Casimir bounds for Mn₁₆ as a polyhedron of 10 triangles and 9 quadrilaterals

Sites 1…6, 8, 9, 10, 11, 13, 15, 16 are Mn³⁺ (s = 2); sites 7, 12, 14 are Mn⁴⁺ (s = 3/2). H = Σ J Sᵢ·Sⱼ over 33 bonds (model values, cm⁻¹):
J = 20 on 2–14, 4–12, 6–7, 7–8, 7–9, 7–15, 8–12, 11–12, 12–13, 13–14, 14–15, 14–16
J = 4 on the path 1–2–…–6, 1–6, 1–15, 2–4, 2–6, 3–13, 4–6, 5–8, 8–9, 8–11, 9–10, 9–15, 10–11, 10–16, 11–13, 13–16, 15–16
Bound E₀, the lowest of its 7.8×10¹⁰ energies, by splitting H into solvable pieces.

Bounds, including those in the coupled state's steps, are rounded outwards (lower ones down, upper ones up). Gaps, the slack and its shares come from the printed numbers.

If H is a sum of pieces, E₀ is at least the sum of their lowest eigenvalues. S(A) sums the spins on the sites A, so S(A)² = Σ s(s+1) + 2Σ Sᵢ·Sⱼ. Two such spins of sizes a and b, coupled to c (written a ⊗ b → c), have S(A)·S(B) = [c(c+1) − a(a+1) − b(b+1)]/2. Images are under the 6 symmetries generated by (1 5)(2 4)(8 15)(11 16)(12 14) and (1 3)(4 6)(7 12)(9 11)(13 15).

Minimizing each bond, E₀ ≥ −21×4×2×(2 + 1) − 12×20×(3/2)×(2 + 1) = −1584. That would need S₂·S(1,3,4,6,14) = −4×6 − 4.5 = −28.5, below its minimum −21.

A star is a site with some of its neighbours. A linear program shares the couplings among stars:
  2 S₂·S(1,3,4,6,14) ≥ −2×2×(19/2 + 1) = −42; likewise S₄·S(2,3,5,6,12) and S₆·S(1,2,4,5,7)
  2 S₈·S(5,7,9,11,12) ≥ −2×2×(9 + 1) = −40; likewise S₁₃·S(3,11,12,14,16) and S₁₅·S(1,7,9,14,16)
  18 S₇·S(6,8,9,15) ≥ −18×(3/2)×(8 + 1) = −243; likewise S₁₂·S(4,8,11,13) and S₁₄·S(2,13,15,16)
  2 S₉·S(7,8,10,15) ≥ −2×2×(15/2 + 1) = −34; likewise S₁₁·S(8,10,12,13) and S₁₆·S(10,13,14,15)
  2 S₁·S(2,6,15) ≥ −2×2×(6 + 1) = −28; likewise S₃·S(2,4,13) and S₅·S(4,6,8)
  2 S₁₀·S(9,11,16) ≥ −2×2×(6 + 1) = −28
Pairs in several pieces get their full J: 2×2 = 4 on 1–2, 1–15, 2–4, 8–9, 9–10; 18 + 2 = 20 on 2–14, 7–8, 7–9 (and pairs equivalent by symmetry). So E₀ ≥ −3×42 − 3×40 − 3×243 − 3×34 − 3×28 − 28 = −1189. No weights do better: ⟨Sᵢ·Sⱼ⟩ = −49/12 on 1–2; −35/6 on 1–15; −59/12 on 2–4; −3 on 2–14; −37/12 on 7–8; −13/3 on 7–9; −4 on 8–9; −14/3 on 9–10 (and images) obeys all such inequalities at this energy. But it makes S(2,4,6)² = 18 + 2×(−3×59/12) = −11.5, below its minimum 0.

Adding triangles:
  12 S₇·S(6,8,9,15) ≥ −12×(3/2)×(8 + 1) = −162; likewise S₁₂·S(4,8,11,13) and S₁₄·S(2,13,15,16)
  4 S₁₀·S(9,11,16) ≥ −4×2×(6 + 1) = −56
  2 S(1,2,6)² ≥ 0; likewise S(2,3,4)² and S(4,5,6)²
  4 S₇·S(6,8) ≥ −4×(3/2)×(4 + 1) = −30; likewise S₇·S(6,15), S₁₂·S(4,8), S₁₂·S(4,13), S₁₄·S(2,13) and S₁₄·S(2,15)
  2 S(7,8,9)² ≥ 2×(1/2)×(3/2) = 1.5; likewise S(7,9,15)², S(8,11,12)², S(11,12,13)², S(13,14,16)² and S(14,15,16)²
  4 S₁·S₁₅ ≥ −4×2×(2 + 1) = −24; likewise S₃·S₁₃ and S₅·S₈
Pairs in several pieces get their full J: 12 + 2×4 = 20 on 2–14, 7–8, 7–9 (and pairs equivalent by symmetry). Subtract the squares' s(s+1) terms, 12×3.75 + 42×6 = 297. So E₀ ≥ −3×162 − 56 − 6×30 + 6×1.5 − 3×24 − 297 = −1082. Bicliques such as S(1,4)·S(2,6) gain nothing.

S(A)², S(B)² and S(A)·S(B) commute, so mixed pieces are solvable too, bonded or not:
  −(3/4) S(2,4,6)·S(7,8,15) + (1/5) S(2,4,6)² + (1/2) S(7,8,15)² is least at 0 ⊗ 1/2 → 1/2: −(3/4)×0 + (1/5)×0 + (1/2)×(3/4) = 3/8 [3 images]
  −(13/20) S₂·S(13,14,15,16) + (3/20) S(13,14,15,16)² is least at 2 ⊗ 7/2 → 11/2: −(13/20)×7 + (3/20)×(63/4) = −35/16 [3 images]
  (79/4) S₇·S(6,8,9,15) + (37/20) S(6,8,9,15)² is least at 3/2 ⊗ 8 → 13/2: (79/4)×(−27/2) + (37/20)×72 = −5337/40 [3 images]
  −(9/5) S₈·S(4,6,7,15) + (3/8) S(4,6,7,15)² is least at 2 ⊗ 9/2 → 13/2: −(9/5)×9 + (3/8)×(99/4) = −1107/160 [6 images]
  4 S₁·S(2,6,15) + (13/20) S(2,6,15)² is least at 2 ⊗ 6 → 4: 4×(−14) + (13/20)×42 = −287/10 [3 images]
  4 S₁₀·S(9,11,16) ≥ −4×2×(6 + 1) = −56
  −(1/20) S₉·S(6,7) + (3/40) S(6,7)² is least at 2 ⊗ 1/2 → 5/2: −(1/20)×1 + (3/40)×(3/4) = 1/160 [3 images]
  −3 S₂·S₁₆ ≥ −3×2×2 = −12; likewise S₄·S₁₁ and S₆·S₉
  −(7/5) S₈·S₁₃ ≥ −(7/5)×2×2 = −28/5; likewise S₈·S₁₅ and S₁₃·S₁₅
Pairs in several pieces get their full J: 13/10 + 2×3/4 + 3×2/5 = 4 on 2–4; 3/4 − 3/4 = 0 on 2–7; 2×3/4 − 2×3/4 = 0 on 2–8; 37/10 + 13/10 + 3/4 − 13/20 − 2×3/4 − 2×9/5 = 0 on 2–13; 79/4 + 2×3/4 + 3/20 − 13/20 − 3/4 = 20 on 2–14; 37/10 − 1/20 − 13/20 − 3 = 0 on 2–16; 79/4 + 1 + 3/4 + 3/10 − 9/5 = 20 on 7–8; 79/4 + 3/10 − 1/20 = 20 on 7–9; 37/10 + 3/10 = 4 on 8–9; 37/10 + 1 + 3/10 − 7/5 − 2×9/5 = 0 on 8–13 (and pairs equivalent by symmetry). Subtract the squares' s(s+1) terms, (1647/40)×6 + (177/40)×(15/4) = 42183/160. So E₀ ≥ 3×3/8 − 3×35/16 − 3×5337/40 − 6×1107/160 − 3×287/10 − 56 + 3×1/160 − 3×12 − 3×28/5 − 42183/160 = −3623/4.

Any state's mean energy bounds E₀ from above. A collinear state with 2, 4, 6, 8, 9, 11, 13, 15, 16 down frustrates 2–4, 2–6, 4–6, 8–9, 8–11, 9–15, 11–13, 13–16, 15–16 and gives −12×60 − 12×16 + 9×16 = −768. In a coupled state Sᵢ acts as gᵢS(A) (projection theorem), with g = 1 at first. Joining A to B adds the energy K times the product S(A)·S(B), where K = Σ J gᵢgⱼ over the bonds between them:
  Align S(1,3) to 4: g = 1/2.
  Align S(4,11,13) to 6: g = 1/3, inner bonds 4×4 = 16.
  Align S(5,12) to 7/2: g = 3/7 for s = 3/2 and 4/7 for s = 2.
  Align S(6,8,9,15) to 8: g = 1/4, inner bonds 2×4×4 = 32.
  Align S(10,14) to 7/2: g = 3/7 for s = 3/2 and 4/7 for s = 2.
  S(6,8,9,15) with S₇, 8 ⊗ 3/2 → 13/2: product (48.75 − 72 − 3.75)/2 = −13.5, K = 4×20×(1/4) = 20, energy −270; g scales by (72 − 13.5)/48.75 = 6/5 and −1/5.
  S(4,11,13) with S(6,7,8,9,15), 6 ⊗ 13/2 → 25/2: product (168.75 − 42 − 48.75)/2 = 39, K = 2×4×(3/10)×(1/3) = 0.8, energy 31.2; g scales by (42 + 39)/168.75 = 12/25 and 13/25.
  S(4,6,7,8,9,11,13,15) with S(5,12), 25/2 ⊗ 7/2 → 9: product (90 − 168.75 − 15.75)/2 = −47.25, K = 4×(4/25)×(4/7) + 3×20×(4/25)×(3/7) + 2×4×(39/250)×(4/7) + 20×(39/250)×(3/7) = 5714/875, energy −308.556; g scales by (168.75 − 47.25)/90 = 27/20 and −7/20.
  S₂ with S(4…9,11,12,13,15), 2 ⊗ 9 → 11: product (132 − 6 − 90)/2 = 18, K = 4×(27/125) + 4×(1053/5000) = 1.7064, energy 30.7152; g scales by (6 + 18)/132 = 2/11 and 9/11.
  S(1,3) with S(2,4…9,11,12,13,15), 4 ⊗ 11 → 7: product (56 − 20 − 132)/2 = −48, K = 2×4×(2/11)×(1/2) + 2×4×(9477/55000)×(1/2) + 2×4×(243/1375)×(1/2) > 2.12341, energy < −101.923; g scales by (20 − 48)/56 = −1/2 and 3/2.
  S(1…9,11,12,13,15) with S₁₆, 7 ⊗ 2 → 9: product (90 − 56 − 6)/2 = 14, K = 4×(729/2750) + 4×(28431/110000) < 2.09422, energy < 29.320; g scales by (56 + 14)/90 = 7/9 and 2/9.
  S(1…9,11,12,13,15,16) with S(10,14), 9 ⊗ 7/2 → 11/2: product (35.75 − 90 − 15.75)/2 = −35, K > 8.65200, energy < −302.820.
So E₀ ≤ 16 + 32 − 270 + 31.2 − 308.556 + 30.7152 − 101.923 + 29.320 − 302.820 < −844.06, with S = 11/2.

method | certified E₀ | relative gap to −877.43
33 bonds | ≥ −1584.00 | 81%
+ 238 stars | ≥ −1189.00 | 36%
+ 10 triangles | ≥ −1082.00 | 23%
+ 15 bicliques | ≥ −1082.00 | 23%
28 pieces as above | ≥ −905.75 | 3.2%
best mixed pieces found on pairs, ≤ 6 connected sites, stars or bicliques (1 s) | ≥ −902.79 | 2.9%
SDP, ⟨O†O⟩ ≥ 0 for O linear in the spins (30 moments, <0.1 s) | ≥ −1210.42 | 38%
SDP, O quadratic (1370 moments, 2 s) | ≥ −880.20 | 0.32%
collinear | ≤ −768.00 | 12%
coupled | ≤ −844.06 | 3.8%
matrix-product state (80 multiplets kept, S = 11/2, 8 s) | ≤ −877.43 | 0

Uncertified ⟨Sᵢ·Sⱼ⟩, averaged over images, in the matrix-product state (coupled state in brackets): −4.45 (−4.27) on 1–2, −4.47 (−4.20) on 1–15, 3.52 (3.86) on 2–4, −3.38 (−3.27) on 2–14, −3.27 (−3.21) on 7–8, −3.31 (−3.32) on 7–9, 3.73 (3.87) on 8–9, −4.56 (−4.20) on 9–10. The last split's slack, −877.43 + 905.75 = 28.32, divides among its pieces by how far their means in that state (from unrounded correlations) exceed their minima:
piece | mean | minimum | share with images
−1.8 S₈·S(4,6,7,15) + 0.375 S(4,6,7,15)² | −5.28 | −1107/160 | 35%
−0.75 S(2,4,6)·S(7,8,15) + 0.2 S(2,4,6)² + 0.5 S(7,8,15)² | 2.4 | 0.375 | 21%
4 S₁·S(2,6,15) + 0.65 S(2,6,15)² | −27.2 | −28.7 | 16%
−3 S₂·S₁₆ | −11.30 | −12 | 7%
−0.65 S₂·S(13,14,15,16) + 0.15 S(13,14,15,16)² | −1.57 | −2.1875 | 7%
4 S₁₀·S(9,11,16) | −54.7 | −56 | 5%
19.75 S₇·S(6,8,9,15) + 1.85 S(6,8,9,15)² | −133.05 | −133.425 | 4%
−1.4 S₈·S₁₃ | −5.29 | −5.6 | 3%
−0.05 S₉·S(6,7) + 0.075 S(6,7)² | 0.20 | 1/160 | 2%